Weighted clusters for the spin-1/2 Heisenberg model on a modulated square lattice, J = (0.8, 0.4, 1, 0.3)

Spins 1/2 sit on an infinite square lattice with a periodic pattern of couplings. Its 2D cell has three sites (A1, A2, B), and A1(1,0) is A1 shifted by (1,0) cells. Each cell's six bonds form four symmetry classes:
class 1, J₁ = 0.8: A1–B, A2–B (making three-site paths)
class 2, J₂ = 0.4: A1–A1(1,0), A2–A2(1,0) (making chains)
class 3, J₃ = 1: B–B(1,0) (making chains)
class 4, J₄ = 0.3: A1–A2(0,−1) (making dimers)
H = Σ J Sᵢ·Sⱼ counts each bond once, with ħ = 1. Bound the ground-state energy per site, e.

Bounds are rounded outwards (lower ones down, upper ones up). Unless stated otherwise, gaps and percentages come from the printed numbers.

Let c₁, c₂, c₃, c₄ be the means of ⟨S·S⟩ over each class. Then e = (8/15)c₁ + (4/15)c₂ + (1/3)c₃ + 0.1 c₄. Adding angular momenta shows c₁ + 2c₂ ≥ −5/4 on a three-arm star (A1, B, A1(1,0), A1(−1,0)), 2c₁ + c₃ ≥ −5/4 on a three-arm star (B, A1, A2, B(1,0)), 2c₁ + 2c₃ ≥ −3/2 on a four-arm star (B, A1, A2, B(1,0), B(−1,0)) and c₁ + 2c₂ + c₄ ≥ −3/2 on a four-arm star (A1, B, A1(1,0), A1(−1,0), A2(0,−1)). Multiplying by 1/30, 1/15, 2/15 and 0.1 and summing gives e ≥ −0.4750.

Any state bounds e from above. These repeat a unit along the given cell vectors, perhaps with commuting or disjoint gates on top, so that interval arithmetic can evaluate them on the infinite lattice.
optimized unit | repeated by | e ≤
six unentangled spins | (2,0) (1,−1) | −0.3083
six spins with 12 commuting gates exp(−iθSᶻSᶻ), one a bond, in local axes | (2,0) (1,−1) | −0.3986
two 12-site clusters | (4,0) (0,2) | −0.3998
two 12-site clusters joined by two 4-site, four 3-site and two 2-site gates | (4,0) (0,2) | −0.4134

For Anderson's cluster bound, spread one cell's total couplings, 1.6 for c₁, 0.8 for c₂, 1 for c₃ and 0.3 for c₄, over the matching terms in a cluster, to make an operator W. Averaged over its symmetry copies, ⟨W⟩ = 3e in the ground state, so e ≥ λ/3 for its lowest eigenvalue λ. The weights can be tuned, and other terms added with weights that cancel over equivalent places, since neither changes that average. These are five of 38 clusters tried with tuned weights, each the best trade-off of bound and simplicity in its size range, except III, picked as a weaker contrast:
I, A1 with its four neighbours and three further sites: A1, A2(0,−1), B, A2, A1(1,0), A1(−1,0), B(1,0), B(−1,0)
II, A1 with its four neighbours and five further sites: A1, A2(0,−1), B, A2, A1(1,0), A1(−1,0), B(1,0), B(−1,0), A2(1,0), A2(−1,0)
III, a class-4 bond with its six neighbours and four further sites: A1, A2(0,−1), B, B(0,−1), A1(1,0), A1(−1,0), A2(1,−1), A2(−1,−1), B(1,0), B(−1,0), B(1,−1), B(−1,−1)
IV, B with its four neighbours and eight further sites: B, A1, A2, B(1,0), B(−1,0), A1(0,1), A2(0,−1), B(2,0), B(−2,0), A1(1,0), A1(−1,0), A2(1,0), A2(−1,0)
V, B with its four neighbours and ten further sites: B, A1, A2, B(1,0), B(−1,0), A1(0,1), A2(0,−1), B(2,0), B(−2,0), B(0,1), B(0,−1), A1(1,0), A1(−1,0), A2(1,0), A2(−1,0)

The table has certified lower bounds on e, with the number of free weights in brackets. The gap is from a row's best bound to the best trial state's energy, relative to that energy's magnitude, 0.4134.
cluster | sites | bonds by class | equal weights | tuned weights | added pair terms | added four-site terms | gap | seconds
I | 8 | 4+2+2+1 | −0.4995 | −0.4640 (2) | −0.4639 (4) | −0.4639 (7) | 12% | 0.2
II | 10 | 6+4+2+1 | −0.4724 | −0.4519 (4) | −0.4450 (11) | −0.4443 (109) | 7.5% | 1
III | 12 | 6+4+4+3 | −0.5195 | −0.4974 (2) | −0.4968 (6) | −0.4966 (54) | 20% | 2
IV | 13 | 6+4+4+2 | −0.4442 | −0.4384 (2) | −0.4344 (7) | not run | 5.1% | 0.6
V | 15 | 8+4+4+2 | −0.4815 | −0.4383 (3) | −0.4341 (10) | not run | 5.0% | 12
On V, tuned weights close 63% of the gap from −0.4815 and added pair terms 6.2%. The 10 sites of II beat the 12 of III by 0.0523.

Number the sites of IV from 1 to 13. Each row's terms share its weight evenly.
for | terms | equal weight | mean in a ground state of that W | tuned weight
c₁ | 1–2, 1–3 | 8/15 | −0.357 | 1
c₁ | 4–10, 4–12, 5–11, 5–13 | 16/15 | −0.379 | 0.6
c₂ | 2–10, 2–11, 3–12, 3–13 | 0.8 | −0.368 | 0.8
c₃ | 1–4, 1–5 | 0.5 | −0.290 | 0.75
c₃ | 4–8, 5–9 | 0.5 | −0.396 | 0.25
c₄ | 2–7, 3–6 | 0.3 | −0.334 | 0.3
Equal weights let c₃ be −0.396 on 4–8 but −0.290 on the equivalent 1–4. Tuning gives these two terms the weights 0.13 and 0.38, and both means become −0.329 in a mixture of the tuned W's lowest states. For total Sᶻ = 1/2, 3/2, 5/2, 7/2, 9/2, W's lowest levels are −1.3150, −1.3150, −1.3150, −1.0449, −0.6889, and no other sector goes below the least of them. With these rounded weights, interval Cholesky factorization proves W ≥ −1.3150, so e ≥ −0.4384.

That optimum still tells apart operators that the lattice makes equivalent. Added terms equalize the sets (a), (b) and (c) in turn, each the best of up to four tried, using four of the five further free weights.
set | added terms | mean just before its turn | weight
(a) | S·S on 2–3 | 0.196 | −0.26
(a) | S·S on 10–12, 11–13 | 0.228 | 0.26
(b) | S·S on 1–10, 1–11, 1–12, 1–13 | 0.215 | −0.04
(b) | S·S on 2–4, 2–5, 3–4, 3–5 | 0.214 | −0.27
(b) | S·S on 8–10, 8–12, 9–11, 9–13 | 0.224 | 0.31
(c) | S·S on 2–8, 2–9, 3–8, 3–9 | −0.186 | 0.09
(c) | S·S on 4–11, 4–13, 5–10, 5–12 | −0.197 | −0.09
The six earlier weights are now 0.9, 0.7, 0.8, 0.68, 0.32, 0.3. With this rounding, W ≥ −1.3033, so e ≥ −0.4345, a gain of 0.0039. With unrounded weights, the three steps bring 74%, 22% and 4% of the gain. The table's −0.4344 comes from a separate certificate, with all seven free weights tuned to seven decimals.

The best lower bound is the table's entry for V with added pair terms, whose certificate isn't printed. So −0.4341 ≤ e ≤ −0.4134, which is 0.1051 to 0.1258 below the unentangled state's −0.3083. Quantum Monte Carlo on 900 sites at temperature 1/40 gives an uncertified −0.4188 ± 0.0001, 74% of the way from the lower bound to the upper.
uncertified mean | optimum of cluster V | best trial state | difference × coefficient in e
c₁ | −0.3775 | −0.3754 | 0.0011
c₂ | −0.3633 | −0.3289 | 0.0092
c₃ | −0.3251 | −0.3100 | 0.0050
c₄ | −0.2751 | −0.2226 | 0.0053
The last column adds up to 0.0206, which differs from cluster V's gap of 0.0207 owing to rounding.

Retuning cluster IV, without added terms, at other values of J₁ gives these bounds, beside its uncertified means:
J₁ | e ≥ | c₁ | c₂ | c₃ | c₄
0.2 | −0.3235 | −0.16 | −0.44 | −0.45 | −0.34
0.4 | −0.3520 | −0.26 | −0.42 | −0.41 | −0.33
0.6 | −0.3914 | −0.33 | −0.39 | −0.37 | −0.32
1 | −0.4908 | −0.41 | −0.35 | −0.29 | −0.28
1.2 | −0.5469 | −0.43 | −0.33 | −0.26 | −0.27
1.6 | −0.6661 | −0.46 | −0.30 | −0.21 | −0.25
Used as a trial state at another J₁, the original ground state has energy e + ((2/3)c₁)(J₁ − 0.8), which can't be below that row's bound. Since e ≤ −0.4134, J₁ = 1.6 gives c₁ ≥ (−0.6661 + 0.4134)/(8/15) ≥ −0.474 and J₁ = 0.4 gives c₁ ≤ (−0.3520 + 0.4134)/(−4/15) ≤ −0.230.